He⁺ in a tube of radius 1.5, m = 1: finding a lower bound with a short, complete proof

An electron moves at distance r from a charge 2 fixed at the origin, and at distance ρ from the z axis. A hard wall confines it to ρ ≤ 1.5. E is the lowest level with angular momentum 1 about the z axis. In atomic units
  H = −∇²/2 + V, with V = −2/r.
A large variational calculation gives E ≈ 1.32614 (computed). The task is to prove a lower bound without a basis set.

The configurations are 0 ≤ ρ ≤ r with ρ ≤ 1.5. The lowest state is unique and has no nodes beyond those that its symmetry forces, so it is χ times a function of r and ρ, where χ = x + iy. As ∇²χ = 0, ∇²(χf) = χΔf, where Δf = ∇²f + 2∇χ·∇f/χ. Then
  |∇r|² = 1, |∇ρ|² = 1, ∇r·∇ρ = ρ/r, Δr = 4/r, Δρ = 3/ρ.

The local energy of φ = χ exp(−S) is
  W = Hφ/φ = V + ΔS/2 − |∇S|²/2.
For any state ψ of this form, integration by parts gives ⟨ψ|H − W|ψ⟩ = ∫|∇ψ − ψ∇φ/φ|²/2 ≥ 0, so E ≥ inf W (Barta's inequality). Here S must be finite inside the region. It may have cusps, but no kink across a surface, which would add a delta function to W. To be checked by hand, the proof must be short, so allow at most 25 terms in the numerator of W minus a constant, as one fraction in r and ρ. Limits are for ε → 0⁺. Proved bounds are rounded outwards.

A beam search adds simple terms to S one at a time, within that limit, with constants sized from the variational calculation. At each step it keeps up to three forms of S, judged by their gap to the computed E and the length of the numerator, and in all it tries about 60. The steps below retrace the winning form, and show in hindsight that all but the last fall short of the final bound. Each new term is compared with others that are picked afterwards, from those that do clearly worse, or from the best few of those that are too long for the search.

Start with S = αr + β ln(2.25 − ρ²), for which
  W = 2(α − 1)/r − α²/2 − 4β/(2.25 − ρ²) + 2αβρ²/(r(2.25 − ρ²)) − 2(β² + β)ρ²/(2.25 − ρ²)².
A search over simple configurations finds a few that bound inf W from above.
  At r = 2.1 − ε, ρ = 1.5 − ε (at the wall, at 46° to the axis), ε²W tends to C₁ = −β²/2 − β/2, which must not be negative.
  At r = 0.9, ρ = 0.9 (perpendicular to the axis), W is W₁ = −α²/2 + 5αβ/4 − 25β²/32 + 20α/9 − 1025β/288 − 20/9.
So inf W ≤ W₁ + 3C₁/2 = −α²/2 + 5αβ/4 − 49β²/32 + 20α/9 − 1241β/288 − 20/9 = 85307/82944 − (36α − 45β − 80)²/2592 − (48β + 49)²/3072. Whatever the coefficients, that is at most 1.03.

Some candidates for a term γf, with all the coefficients optimized (computed):
  f | terms in the numerator | best γ | inf W
  ρ²/r | 15 | −0.078 | 1.11
  ρ²/(1 + r)² | 30 | −0.29 | 1.12
  ρ²/(0.5 + r²) | 38 | −0.096 | 1.13
  ρ⁶ | 14 | 0.013 | 1.08
Another candidate within the limit, ln(1 + r² − ρ²), does better at this step. But the winning form has f = ρ²/r, for which Δf = 8/r − 6ρ²/r³, so that S = αr + β ln(2.25 − ρ²) + γρ²/r.
The optimum has α ≈ 1.16, β ≈ −1.00 and γ ≈ −0.0781. To leave room to round the coefficients, aim for E ≥ 1.1. No short proof of that is found, so settle for E ≥ 1.066.

Round the coefficients to fractions one at a time, optimizing the rest again. Repeat with larger denominators, and keep the shortest proof found. With S = 29r/25 − ln(2.25 − ρ²) − 2ρ²/(25r),
  ∂S/∂r = 29/25 + 2ρ²/(25r²)
  ∂S/∂ρ = 2ρ/(2.25 − ρ²) − 4ρ/(25r) = 4ρ(−9 + 50r + 4ρ²)/(25r(9 − 4ρ²))
  ΔS = 4/r + 12ρ²/(25r³) + 8/(2.25 − ρ²) + 4ρ²/(2.25 − ρ²)²
Multiply W − 1.066 by D = 2500r⁴(9 − 4ρ²)², which is positive, one part at a time:
  D(V − 1.066) = −405000r³ − 215865r⁴ + 360000r³ρ² + 191880r⁴ρ² − 80000r³ρ⁴ − 42640r⁴ρ⁴
  DΔS/2 = 405000r³ + 48600rρ² + 360000r⁴ − 360000r³ρ² − 43200rρ⁴ − 80000r⁴ρ² + 80000r³ρ⁴ + 9600rρ⁶
  D|∇S|²/2 = 2(29r² + 2ρ²)²(9 − 4ρ²)² + 16ρ²(29r² + 2ρ²)(9 − 4ρ²)(−9 + 50r + 4ρ²) + 32r²ρ²(−9 + 50r + 4ρ²)²
    = 136242r⁴ − 16200r²ρ² − 1944ρ⁴ + 180000r³ρ² + 14400rρ⁴ − 41104r⁴ρ² + 14400r²ρ⁴ + 1728ρ⁶ − 80000r³ρ⁴ − 6400rρ⁶ + 26912r⁴ρ⁴ − 3200r²ρ⁶ − 384ρ⁸
  N = D(W − 1.066) = 48600rρ² + 7893r⁴ + 16200r²ρ² + 1944ρ⁴ − 180000r³ρ² − 57600rρ⁴ + 152984r⁴ρ² − 14400r²ρ⁴ − 1728ρ⁶ + 80000r³ρ⁴ + 16000rρ⁶ − 69552r⁴ρ⁴ + 3200r²ρ⁶ + 384ρ⁸
W is lowest near r = 1, ρ = 0, so try simple squares, including some that are small there, along with factors that can't be negative in any configuration, and choose among them by linear programming:
  N = 200ρ²(1 − r)²(25r + 13r² + 10ρ²)(9 − 4ρ²) + 330r²ρ²(5 − 6r)²(9 − 4ρ²) + r(400ρ² + 43r³ + 12r³ρ²)(9 − 4ρ²) + 2(417r² + 892ρ² + 1448r²ρ² + 48ρ⁴)(9 − 4ρ²)(r² − ρ²)
In the final forms, every term is a product of squares and of factors that are nonnegative in the allowed ranges, so W ≥ 1.066 everywhere, and E ≥ 1.066.